Building the Kantorovich potential of three atoms on 10 sites of a triangular lattice

A finite lattice model has three atoms, at most one per site. Along two unit vectors at 60°, the sites are A (2,0), B (3,0), C (0,1), D (1,1), E (2,1), F (3,1), G (1,2), H (2,2), J (3,2), K (1,3):

     A B
  C D E F
     G H J
      K

The soft-core pair energy 200/(1 + r⁶/27) is rounded to w = 193, 100, 59, 15, 7, 2 at squared distances r² = 1, 3, 4, 7, 9, 13. The mean occupations are ρ = A 0.3, B 0.2, C 0.1, D 0.3, E 0.6, F 0.3, G 0.5, H 0.4, J 0.1, K 0.2. A plan is a mixture of configurations (lists of occupied sites) with these means, and V is the least mean repulsion of any plan. No quantum state with these occupations has less.

The pair energies are
    B   C   D   E   F   G   H   J   K
A 193 100 193 193 100 100  59  15  15
B      15 100 193 193  59 100  59  15
C         193  59   7 100  15   2  15
D             193  59 193 100  15  59
E                 193 193 193 100 100
F                     100 193 193  59
G                         193  59 193
H                             193 193
J                                 100

Given any potential u on the sites, call a configuration's repulsion minus its sum of u its net energy. If c is the lowest of the 120 net energies, averaging gives V ≥ c + Σ u_i ρ_i. Start from the Fermi–Amaldi potential, 2/3 of Σ_{j≠i} w_ij ρ_j, rounded: u = A 220, B 228, C 125, D 254, E 281, F 241, G 251, H 265, J 177, K 192. The lowest is DFK, with c = 177 − 254 − 241 − 192 = −510, so V ≥ −510 + 728.8 = 218.8.

If every lowest configuration has at most k atoms in a set S, but ρ(S) > k, raising u on S by δ gains δ(ρ(S) − k), until a fuller configuration ties. Each step scans many sets for an S with a large gain. It lists the configurations that are lowest, then one that ties with them soonest and its present net energy.
1. S = EFGH has ρ = 1.8 but gets 1 from DFK. CFH has 2 there, at 215 − 125 − 241 − 265 = −416, so δ = 94. Now u = (220, 228, 125, 254, 375, 335, 345, 359, 177, 192), c = −604, V ≥ 294.
2. S = ABDE has ρ = 1.4 but gets at most 1 from CFH, DFK. BDH has 2 there, at 300 − 228 − 254 − 359 = −541, so δ = 63. Now u = (283, 291, 125, 317, 438, 335, 345, 359, 177, 192), c = −667, V ≥ 319.2.
3. S = ADEGHJK has ρ = 2.4 but gets 2 from BDH, DFK. AEH has 3 there, at 445 − 283 − 438 − 359 = −635, so δ = 32. Now u = (315, 291, 125, 349, 470, 335, 377, 391, 209, 224), c = −731, V ≥ 332.
4. S = BEGK has ρ = 1.5 but gets 1 from AEH, AGH, BDH, DFK. BEG has 3 there, at 445 − 291 − 470 − 377 = −693, so δ = 38/2 = 19. Now u = (315, 310, 125, 349, 489, 335, 396, 391, 209, 243), c = −750, V ≥ 341.5.
5. S = CDEFGHJ has ρ = 2.3 but gets 2 from AEH, AGH, BDH, BEG, DFK. DEH has 3 there, at 486 − 349 − 489 − 391 = −743, so δ = 7. Now u = (315, 310, 132, 356, 496, 342, 403, 398, 216, 243), c = −764, V ≥ 343.6.
6. S = C has ρ = 0.1 but gets none from AEH, AGH, BDH, BEG, DEH, DFK. CEH has 1 there, at 267 − 132 − 496 − 398 = −759, so δ = 5. Now u = (315, 310, 137, 356, 496, 342, 403, 398, 216, 243), c = −764, V ≥ 344.1.
7. S = ACDEFG has ρ = 2.1 but gets at most 2 from AEH, AGH, BDH, BEG, CEH, DEH, DFK. AFG has 3 there, at 300 − 315 − 342 − 403 = −760, so δ = 4. Now u = (319, 310, 141, 360, 500, 346, 407, 398, 216, 243), c = −772, V ≥ 344.5.
8. S = J has ρ = 0.1 but gets none from AEH, AFG, AGH, BEG, CEH, DEH, DFK. EGJ has 1 there, at 352 − 500 − 407 − 216 = −771, so δ = 1. Now u = (319, 310, 141, 360, 500, 346, 407, 398, 217, 243), c = −772, V ≥ 344.6.

The lowest configurations can now be mixed into ρ, and such a plan attains the bound:
probability | configuration | repulsion | sum of u
0.2 | BEG | 193 + 59 + 193 = 445 | 1217
0.2 | DFK | 59 + 59 + 59 = 177 | 949
0.1 | AEH | 193 + 59 + 193 = 445 | 1217
0.1 | AFG | 100 + 100 + 100 = 300 | 1072
0.1 | AGH | 100 + 59 + 193 = 352 | 1124
0.1 | CEH | 59 + 15 + 193 = 267 | 1039
0.1 | DEH | 193 + 100 + 193 = 486 | 1258
0.1 | EGJ | 193 + 100 + 59 = 352 | 1124
Hence V = 0.2·445 + 0.2·177 + 0.1·445 + 0.1·300 + 0.1·352 + 0.1·267 + 0.1·486 + 0.1·352 = 344.6, which is 202.15 below the mean field, Σ_{i<j} w_ij ρ_i ρ_j = 546.75. Relative to that 202.15, the gap was 62% initially, 13% after step 2, 1.5% after step 4, 0.25% after step 6 and 0.049% after step 7.